Testing a trial state with one node for a Coulomb-plus-quadratic potential in three dimensions

(a) A particle in three dimensions has H = −∇² + V with V = r²/4 − 1/r (ħ²/2m = 1). E₀ < E₁ < … are its levels among radial states. Here ∇²ψ = ψ″ + 2ψ′/r, with weight r². The state ψ = (r − 3/2)φ with φ = e^(−r) has as many nodes as the eigenfunction of E₁, and mean energy C. Prove or refute the claim E₁ ≤ C.
(b) As in (a), with V = r²/4 − 6/r, ψ = (r − 7/12)φ and φ = e^(−3r).

Bounds are rounded outwards (lower ones down, upper ones up), and C is rounded towards E₁. Gaps and percentages come from the rounded numbers as printed.

(a) The variational principle covers the trial state only if it is orthogonal to the exact lowest state. Here ψ′/φ = 5/2 − r. Averaging over the normalized φ², ⟨rⁿ⁺¹⟩/⟨rⁿ⟩ = (n + 3)/2, so ⟨1/r⟩ = 1, ⟨r⟩ = 3/2, ⟨r²⟩ = 3, ⟨r³⟩ = 15/2 and ⟨r⁴⟩ = 45/2. Then
  norm = ⟨r² − 3r + 9/4⟩ = 3 − 9/2 + 9/4 = 3/4
  kinetic = ⟨r² − 5r + 25/4⟩ = 3 − 15/2 + 25/4 = 7/4
  potential = ⟨r⁴/4 − 3r³/4 + 9r²/16 − r + 3 − 9/(4r)⟩ = 45/8 − 45/8 + 27/16 − 3/2 + 3 − 9/4 = 15/16
so C = (7/4 + 15/16)/(3/4) = 43/12 > 3.58.

Let ξ = P exp(−∫W dr) have one node. States that vanish at ξ's node form a subspace of codimension one, on which Barta's argument works on each side, so E₁ ≥ inf U with U = Hξ/ξ = V + div W − W² + (2WP′ − ∇²P)/P and div W = W′ + 2W/r. W is chosen to cancel the pole, and primes mean d/dr. Take P = r − 3/2 and W = r/2 − 1/12. Then
  2WP′ − ∇²P = r − 1/6 − 2/r = (1 + 4/(3r))(r − 3/2)
  V + div W − W² = r/12 + 215/144 − 7/(6r)
  U = r/12 + 359/144 + 1/(6r)
  r(U − 109/40) = r²/12 − 167r/720 + 1/6 = (1/12)(r − 7/5)² + r/720 + 1/300 ≥ 0
so E₁ ≥ 109/40 > 2.72.

A second Ritz value is always an upper bound. Take φ = r e^(−3r/2) and the orthogonal χ = (r − 5/3)φ. Matrix elements are taken as (g, Hh) = ∫(g′h′ + Vgh). Averaging over the normalized φ², ⟨rⁿ⁺¹⟩/⟨rⁿ⟩ = (n + 5)/3, so ⟨1/r²⟩ = 3/4, ⟨1/r⟩ = 3/4, ⟨r⟩ = 5/3, ⟨r²⟩ = 10/3, ⟨r³⟩ = 70/9 and ⟨r⁴⟩ = 560/27. Then
  (φ, Hφ) = ⟨r²/4 + 9/4 − 4/r + 1/r²⟩ = 5/6 + 9/4 − 3 + 3/4 = 5/6
  (φ, Hχ) = ⟨r³/4 − 5r²/12 + 9r/4 − 37/4 + 26/(3r) − 5/(3r²)⟩ = 35/18 − 25/18 + 15/4 − 37/4 + 13/2 − 5/4 = 11/36
  (χ, Hχ) = ⟨r⁴/4 − 5r³/6 + 53r²/18 − 29r/2 + 343/12 − 160/(9r) + 25/(9r²)⟩ = 140/27 − 175/27 + 265/27 − 145/6 + 343/12 − 40/3 + 25/12 = 91/54
  ‖χ‖² = ⟨r² − 10r/3 + 25/9⟩ = 10/3 − 50/9 + 25/9 = 5/9
The Ritz values solve (E − 5/6)(E − 91/30) = 121/720, so E₀ ≤ 29/15 − √((11/10)² + 121/720) = 29/15 − 11√41/60 < 0.76 and E₁ ≤ 29/15 + √((11/10)² + 121/720) = 29/15 + 11√41/60 < 3.11. That is less than C, so the claim is true here.

So 2.72 ≤ E₁ ≤ 3.11, a gap of 18% of the spacing E₁ − E₀ (2.19). Numerically (uncertified) E₁ ≈ 2.805. On the same scale the lower bound misses it by 3.9%, and the upper by 14%.

(b) Here ψ′/φ = 11/4 − 3r. Averaging over the normalized φ², ⟨rⁿ⁺¹⟩/⟨rⁿ⟩ = (n + 3)/6, so ⟨1/r⟩ = 3, ⟨r⟩ = 1/2, ⟨r²⟩ = 1/3, ⟨r³⟩ = 5/18 and ⟨r⁴⟩ = 5/18. Then
  norm = ⟨r² − 7r/6 + 49/144⟩ = 1/3 − 7/12 + 49/144 = 13/144
  kinetic = ⟨9r² − 33r/2 + 121/16⟩ = 3 − 33/4 + 121/16 = 37/16
  potential = ⟨r⁴/4 − 7r³/24 + 49r²/576 − 6r + 7 − 49/(24r)⟩ = 5/72 − 35/432 + 49/1728 − 3 + 7 − 49/8 = −3643/1728
so C = (37/16 − 3643/1728)/(13/144) = 353/156 > 2.26.

Take P = r − 3/5 and W = 5/3. Then
  2WP′ − ∇²P = 10/3 − 2/r = (10/(3r))(r − 3/5)
  V + div W − W² = r²/4 − 25/9 − 8/(3r)
  U = r²/4 − 25/9 + 2/(3r)
  r(U + 17/9) = r³/4 − 8r/9 + 2/3 = (r − 1)²(r/4 + 47/144) + (25/144)(r − 7/5)² ≥ 0
so E₁ ≥ −17/9 > −1.89.

Take φ = e^(−7r/4) and the orthogonal χ = (r − 6/7)φ. Averaging over the normalized φ², ⟨rⁿ⁺¹⟩/⟨rⁿ⟩ = 2(n + 3)/7, so ⟨1/r⟩ = 7/4, ⟨r⟩ = 6/7, ⟨r²⟩ = 48/49, ⟨r³⟩ = 480/343 and ⟨r⁴⟩ = 5760/2401. Then
  (φ, Hφ) = ⟨r²/4 + 49/16 − 6/r⟩ = 12/49 + 49/16 − 21/2 = −5639/784
  (φ, Hχ) = ⟨r³/4 − 3r²/14 + 49r/16 − 83/8 + 36/(7r)⟩ = 120/343 − 72/343 + 21/8 − 83/8 + 9 = 1907/1372
  (χ, Hχ) = ⟨r⁴/4 − 3r³/7 + 2545r²/784 − 59r/4 + 463/28 − 216/(49r)⟩ = 1440/2401 − 1440/2401 + 7635/2401 − 177/14 + 463/28 − 54/7 = −6161/9604
  ‖χ‖² = ⟨r² − 12r/7 + 36/49⟩ = 48/49 − 72/49 + 36/49 = 12/49
The Ritz values solve (E + 5639/784)(E + 6161/2352) = 3636649/460992, so E₀ ≤ −11539/2352 − √((2689/1176)² + 3636649/460992) < −8.52 and E₁ ≤ −11539/2352 + √((2689/1176)² + 3636649/460992) < −1.28. That is less than C, so the claim is true here.

So −1.89 ≤ E₁ ≤ −1.28, a gap of 8.1% of the spacing E₁ − E₀ (7.57). Numerically (uncertified) E₁ ≈ −1.352. On the same scale the lower bound misses it by 7.1%, and the upper by 0.95%.